Randomly frozen atoms in a harmonic fluorite lattice: the zero-point energy

Atoms of mass 1 (A) and 4 (B) on the infinite fluorite lattice (fcc A sites, bonded to B sites in all the tetrahedral holes) have one displacement x each. An A site (1/3 of all) has 8 neighbours, and a B site has 4 neighbours. A bond costs ½K(x_i − x_j)², with K = 1. Independently, with probability 1/4, each atom is frozen in place.
Bound the quantum ground-state energy per atom, e, with ħ = 1.

Bounds and ranges, including those in percent, are rounded outwards (lower ends down, upper ends up). Gaps and other percentages come from the printed bounds.

Let ξ = 1 or 0 be the factor on an atom's inverse mass, so that ξ_k = ⟨ξᵏ⟩ = 3/4 for every k ≥ 1. With D the force-constant matrix in mass-weighted coordinates, e = ½ tr √D per atom. This is 0.786090 to 0.786116 if every ξ = 1, and 0 if every ξ = 0. It is jointly concave in the ξ's and, as a trace norm, jointly convex in their square roots. By Jensen's inequality, the uniform crystal with ξ = 3/4 gives e ≤ 0.6808, and that with ξ = 9/16 = ⟨√ξ⟩² gives e ≥ 0.5895. The latter is also the energy of two pure domains, up to rounding.

At most μ₀ = 3/4 mode per atom can have ω > 0. The moments μ_k = tr Dᵏ per atom are sums over closed walks on the atoms. Staying has the weight 8/m on A and 4/m on B, and stepping along a bond −K/m. Using one atom j times brings a factor ξ_j:
μ₁ = (10/3)ξ₁ = 5/2
μ₂ = 22ξ₂ + (4/3)ξ₁² = 69/4
μ₃ = (514/3)ξ₃ + 18ξ₁ξ₂ = 1109/8
μ₄ = 1366ξ₄ + (520/3)ξ₁ξ₃ + (65/3)ξ₂² + (10/3)ξ₁²ξ₂ + ξ₁⁴ = 290793/256

Now 2e sums ω over the modes, and μ_k sums ω²ᵏ. By Hölder's inequality, e ≤ ½√(μ₀μ₁) ≤ 0.6847 and e ≥ ½√(μ₁³/μ₂) ≥ 0.4758. Polynomials that are nonnegative for ω ≥ 0 and have no odd power beyond ω, summed over the modes, do better:
(ω − 1)²(ω − 3)²(ω² + 8ω + 19) = ω⁶ − 23ω⁴ + 235ω² − 384ω + 171 ≥ 0, so 768e ≤ 171μ₀ + 235μ₁ − 23μ₂ + μ₃, or e ≤ 0.5959.
ω(ω − 1)²(ω − 3)²(19ω³ + 152ω² + 409ω + 384) = 19ω⁸ − 389ω⁶ + 2449ω⁴ − 5535ω² + 3456ω ≥ 0, so 6912e ≥ 5535μ₁ − 2449μ₂ + 389μ₃ − 19μ₄, or e ≥ 0.5693.

Such polynomials with n double roots need the moments up to μ_2n, and the best roots are Gauss nodes. The moments are exact, from an expansion in the fluctuations of ξ with the listed number of terms.
n | μ_2n/μ_(2n−1) | terms | e ≥ | e ≤ | gap/upper bound | seconds from n − 1 to n
2 | 8.19 | 229 | 0.5905 | 0.5946 | 0.69% | 0.002
3 | 8.22 | 1895 | 0.59222 | 0.59423 | 0.34% | 0.006
4 | 8.23 | 13891 | 0.593652 | 0.593833 | 0.030% | 0.03
5 | 8.24 | 104597 | 0.593726 | 0.593826 | 0.017% | 0.2
6 | 8.24 | 736205 | 0.593802 | 0.593815 | 0.0022% | 2
In all, 0.593802 ≤ e ≤ 0.593815.

The random mixture lies 0.714% to 0.721% above two pure domains. At other probabilities, with n = 5:
probability | μ₁ | μ₂ | e ≥ | e ≤ | excess over domains
0.1 | 3 | 20.88 | 0.70939 | 0.70976 | 0.26% to 0.33%
0.5 | 5/3 | 34/3 | 0.398228 | 0.398237 | 1.315% to 1.321%
0.75 | 5/6 | 67/12 | 0.200186 | 0.200187 | 1.860% to 1.865%
0.9 | 1/3 | 166/75 | 0.080316 | 0.080317 | 2.168% to 2.173%